Bounds on the spin states of a triangle of two-orbital ions with five electrons

The cluster has six orbitals and five electrons, with model parameters in eV:
- ions A and C: orbitals a and b at ε = 0; U = 5, J = 0.8
- ion B: orbitals a and b at ε = 0; U = 5, J = 0.8
Each atom has Σ εᵢnᵢ + U Σ nᵢ↑nᵢ↓, plus Kanamori's (U − 5J/2)nᵢnⱼ − 2J Sᵢ·Sⱼ + J(c†ᵢ↑c†ᵢ↓cⱼ↓cⱼ↑ + h.c.) for each pair of its orbitals. The hopping −t Σσ (c†ᵢσ cⱼσ + h.c.) has t = 0.2 for A(a)–B(a), B(a)–C(a) and A(a)–C(a); t = 0.05 for A(b)–B(b), B(b)–C(b) and A(b)–C(b).

E(S) is this finite model's lowest energy with total spin S, measured from 5.2 eV, the rounded minimum without hopping. Which spin is lowest, and how much of the Hilbert space does a proof need?

Bounds are rounded outwards (lower ones down, upper ones up, after a tiny safety margin that can shift even round values). Unless stated otherwise, differences and percentages come from the printed numbers.

Write n(s) for an atom with n electrons and spin s. The atomic multiplets used below are
- A and C: 0(0) at 0; 1(1/2) at 0; 2(1) at 2.6; 2(0) at 4.2 and 5.8; 3(1/2) at 11; 4(0) at 22
- B: 1(1/2) at 0; 2(1) at 2.6; 2(0) at 4.2 and 5.8

Sort the states of spin S into classes by the multiplet on each atom, merging classes that differ by a symmetry of the bond pattern. If a state's parts have lengths xₖ, then ⟨H⟩ ≥ Σ fₖxₖ² − 2Σ τₖₗxₖxₗ, where fₖ is class k's atomic energy and τₖₗ, for l < k, is the norm of the hopping between two classes. So this comparison matrix's lowest eigenvalue bounds E(S) from below. H also conserves the parity of the electron count in each of {A(a), B(a), C(a)} and {A(b), B(b), C(b)}, so each parity sector can have its own matrix, and E(S) is at least the least of their bounds. Numerically a lowest state lies in (even, odd) for S = 1/2, 3/2 and 5/2. There the matrix has 11 classes for S = 1/2, five classes for S = 3/2 and one class for S = 5/2. Hopping within a class lowers f by the amount shown.

class | A B C | f | τ to earlier rows, S = 1/2 | τ to earlier rows, S = 3/2 | τ to earlier rows, S = 5/2 | x² at the bound, S = 1/2 | true weight
1 | 2(1) 2(1) 1(1/2) | 0 | 0.300 within | 0.300 within | 0.200 within | 0.973 | 0.985
2 | 2(1) 2(0) 1(1/2) | 1.6 | 0.206 to 1, 0.182 within | 0.230 to 1, 0.304 within | no such state | 0.019 | 0.009
3 | 2(0) 2(0) 1(1/2) | 3.2 | 0.252 to 2, 0.125 within | no such state | no such state | 0.0003 | 0.0001
4 | 2(1) 2(0) 1(1/2) | 3.2 | 0.0500 to 1, 0.103 to 2, 0.115 within | 0.0559 to 1, 0.103 to 2, 0.150 within | no such state | 0.0007 | 0.0002
5 | 2(0) 2(0) 1(1/2) | 4.8 | 0.173 to 2, 0.146 to 3, 0.179 to 4, 0.194 within | no such state | no such state | 0.0001 | <10⁻⁵
6 | 3(1/2) 1(1/2) 1(1/2) | 5.8 | 0.457 to 1, 0.325 to 2, 0.280 to 3, 0.268 to 4, 0.329 to 5 | 0.406 to 1, 0.409 to 2, 0.306 to 4 | no such state | 0.007 | 0.006
7 | 2(0) 2(0) 1(1/2) | 6.4 | 0.245 to 4, 0.146 to 5, 0.208 to 6, 0.0250 within | no such state | no such state | 0.00002 | <10⁻⁵
8 | 3(1/2) 2(1) 0(0) | 8.4 | 0.0707 to 1, 0.146 to 2, 0.141 to 4, 0.250 to 6, 0.0250 within | 0.0791 to 1, 0.146 to 2, 0.141 to 4, 0.250 to 6, 0.0500 within | no such state | 0.0002 | 0.00006
9 | 3(1/2) 2(0) 0(0) | 10 | 0.245 to 2, 0.206 to 3, 0.141 to 5, 0.292 to 6, 0.179 to 8, 0.125 within | no such state | no such state | 0.00004 | <10⁻⁵
10 | 3(1/2) 2(0) 0(0) | 11.6 | 0.245 to 4, 0.146 to 5, 0.292 to 6, 0.0500 to 7, 0.173 to 8, 0.103 to 9, 0.0250 within | no such state | no such state | <10⁻⁵ | <10⁻⁵
11 | 4(0) 1(1/2) 0(0) | 16.8 | 0.296 to 6, 0.245 to 8, 0.146 to 9, 0.0354 to 10, 0.0500 within | no such state | no such state | <10⁻⁵ | <10⁻⁵

With their entries unrounded, the matrices' lowest eigenvalues are at least −0.3698, −0.3717 and −0.2001. Next, keep all states below a cut in f. Alone they give an upper bound. Keeping their coupling to the rest, whose own block is replaced by floors from its comparison matrix, gives a lower bound. For S = 1/2 the cuts keep 12, 36 and 144 of 210 states. The last row is a verified diagonalization, and the others took 0.2 s in all.

method | E(1/2) | E(3/2) | E(5/2)
classes by charge alone | ≥ −0.389 | ≥ −0.375 | ≥ −0.201
classes by multiplet | ≥ −0.396 | ≥ −0.403 | ≥ −0.201
classes by multiplet and parity | ≥ −0.370 | ≥ −0.372 | ≥ −0.201
cut at 1 eV | [−0.370, −0.299] | [−0.341, −0.299] | [−0.201, −0.199]
cut at 3 eV | [−0.370, −0.314] | [−0.339, −0.306] | [−0.201, −0.199]
cut at 6 eV | [−0.354, −0.353] | [−0.338, −0.337] | [−0.201, −0.199]
all states | [−0.3536, −0.3535] | [−0.3373, −0.3372] | [−0.2001, −0.1999]

For S = 1/2 the multiplet bound in the sector shown misses the last row's upper end by 0.0163 eV, or 4.6% of |E(1/2)|, which measures the gain from hopping. Making the true state's couplings between classes all negative accounts for <0.1% of the unrounded slack; that part is interference around loops of classes. Finer classes needn't help: for S = 1/2 and 3/2, splitting the charge classes by multiplet lowers the bound. The ground state is a doublet, and the quartet is 16.2 to 16.4 meV higher. Given its upper bound, the rows down to the cut at 1 eV already exclude the other spins shown.

With every hopping scaled, the bound by multiplet and parity and a numerical eigenvector give these brackets.

factor | E(1/2) | E(3/2) | E(5/2) | width/|E(1/2)|
0.25 | [−0.07908, −0.07843] | [−0.0791, −0.0772] | [−0.05001, −0.04999] | 0.83%
0.5 | [−0.1667, −0.1636] | [−0.1670, −0.1590] | [−0.10001, −0.09999] | 1.9%
1.5 | [−0.616, −0.568] | [−0.619, −0.535] | [−0.30001, −0.29999] | 8.5%
2 | [−0.912, −0.806] | [−0.907, −0.755] | [−0.40001, −0.39999] | 13%